The head of the 3 ← 0 band of ¹²C³⁷Cl⁺

For the ¹Σ⁺ state of ¹²C³⁷Cl⁺, let ρ = r/(1.545 Å) > 0 be the scaled bond length and z = 1 − 1/ρ. At rotational quantum number J, in cm⁻¹,

H_J = 0.7796(−d²/dρ² + J(J + 1)/ρ²) + V, V = 439700z² − 428000z³ − 351000z⁴ − 93000z⁵ + 8100000z⁶.

The constant B = 0.7796 belongs to the reduced mass 9.0592 u. V was fitted to CCSD(T)/def2-TZVPP energies from 1.34 to 1.87 Å (rms error 4 cm⁻¹ about its unrounded minimum) and made to keep a single well outside that range; the rounded numbers define H_J.

Its eigenvalues are E(v, J), v = 0, 1, …. The R branch has lines R(J) = E(3, J + 1) − E(0, J). Find a J at which they stop rising and turn back, and prove it. All claims are about this model, not about experiment.

Bounds, including derived ones, are rounded outwards (lower ones down, upper ones up). Widths come from the rounded bounds, not all of which are printed.

An uncertified grid solution has rotational constants B₀ = 0.77652 and B₃ = 0.75800. With m = J + 1 the lines are then near 3431.75 + 1.53452m − 0.01852m², highest at J ≈ 40.4. The centrifugal term −4Dm³, with D = 0.7796²/439700 = 1.38×10⁻⁶, moves this to 39.7, and the grid's own lines peak at J = 40. A proof needs opposite signs for

R(40) − R(39) = E(3, 41) − E(3, 40) − E(0, 40) + E(0, 39),
R(41) − R(40) = E(3, 42) − E(3, 41) − E(0, 41) + E(0, 40).

Upper bounds alone decide neither. Sharp lower bounds up to v = 3 need a rough one on v = 4. Sturm's theorem gives V ≥ 344000(z − 0.002)² − 7 on z < 1. This Kratzer potential has the exact levels 344000·0.998²·(1 − g/n²) − 7, with g = 344000/0.7796 = 441251.924 and n = v + ½ + √(g + (J + ½)²). Hence E(4, 39) ≥ 5771 (n = 669.941338), E(4, 40) ≥ 5831 (n = 670.001446), E(4, 41) ≥ 5893 (n = 670.063050) and E(4, 42) ≥ 5957 (n = 670.126152).

At J = 41, the 4 functions ρ^(739.2 + k) exp(−730ρ), k = 0, 1, 2, 3, have Ritz values θ = 1916.850, 3063.877, 4197.672, 5318.618, rounded up. The residuals (H − θᵢ)φᵢ of the Ritz vectors have the Gram matrix

G ≈ [53.1472, −264.565, 18.5581, 35.4831; −264.565, 1353.26, −431.698, 68.8392; 18.5581, −431.698, 3441.38, −1154.32; 35.4831, 68.8392, −1154.32, 6592.06].

The distances to 5893 are d = 3976.15, 2829.12, 1695.33, 574.383. Lehmann's lower bounds are the eigenvalues of the matrix form of Temple's formula,

θᵢδᵢⱼ − Gᵢⱼ/√(dᵢdⱼ) ≈ [1916.836, 0.079, −0.007, −0.023; 0.079, 3063.398, 0.197, −0.054; −0.007, 0.197, 4195.642, 1.170; −0.023, −0.054, 1.170, 5307.140],

namely E(0, 41) ≥ 1916.836, E(1, 41) ≥ 3063.397, E(2, 41) ≥ 4195.640 and E(3, 41) ≥ 5307.141.

The table's first two rows take their upper bounds from ρ^739.2 to ρ^742.2, times exp(−730ρ), and each later row adds one power at either end. Widths of enclosures are relative to 2B = 1.5592, the spacing of lines near the band's origin. Bounds that are not printed are kept to 6 decimals. Lehmann's times leave out optimizing the Kratzer potential and the exponents.

lower bounds | width of E(0, 41) | width of E(3, 41) | R(40) − R(39) | R(41) − R(40) | time
Kratzer | 5100% | 27700% | [−512, 512] | [−511, 512] | 200 ms
Lehmann, 4 functions | 0.90% | 736% | [−12, 12] | [−12, 12] | 30 ms
Lehmann, 6 functions | 0.0025% | 709% | [−12, 12] | [−12, 12] | 30 ms
Lehmann, 8 functions | 6.4×10⁻⁵% | 1.3% | [−0.015, 0.027] | [−0.053, −0.012] | 40 ms
Lehmann, 10 functions | 6.4×10⁻⁵% | 0.041% | [0.0050, 0.0063] | [−0.0336, −0.0321] | 40 ms
Lehmann, 12 functions | 6.4×10⁻⁵% | 0.00077% | [0.005687, 0.005714] | [−0.032834, −0.032807] | 50 ms

Both signs are first decided with 10 functions. The last row gives

J | E(0, J) | E(3, J + 1) | R(J)
39 | [1791.777636, 1791.777637] | [5254.914833, 5254.914846] | [3463.137196, 3463.137210]
40 | [1853.544979, 1853.544980] | [5316.687877, 5316.687889] | [3463.142897, 3463.142910]
41 | [1916.838114, 1916.838115] | [5379.948191, 5379.948204] | [3463.110076, 3463.110090]

So the R branch of ¹²C³⁷Cl⁺ turns back at J = 40, about 31.4 cm⁻¹ above the band's origin. Both estimates name the right line.

Gaps and ratios use the printed bounds unless stated. Intermediate decimals and uncertified values are each rounded from full precision.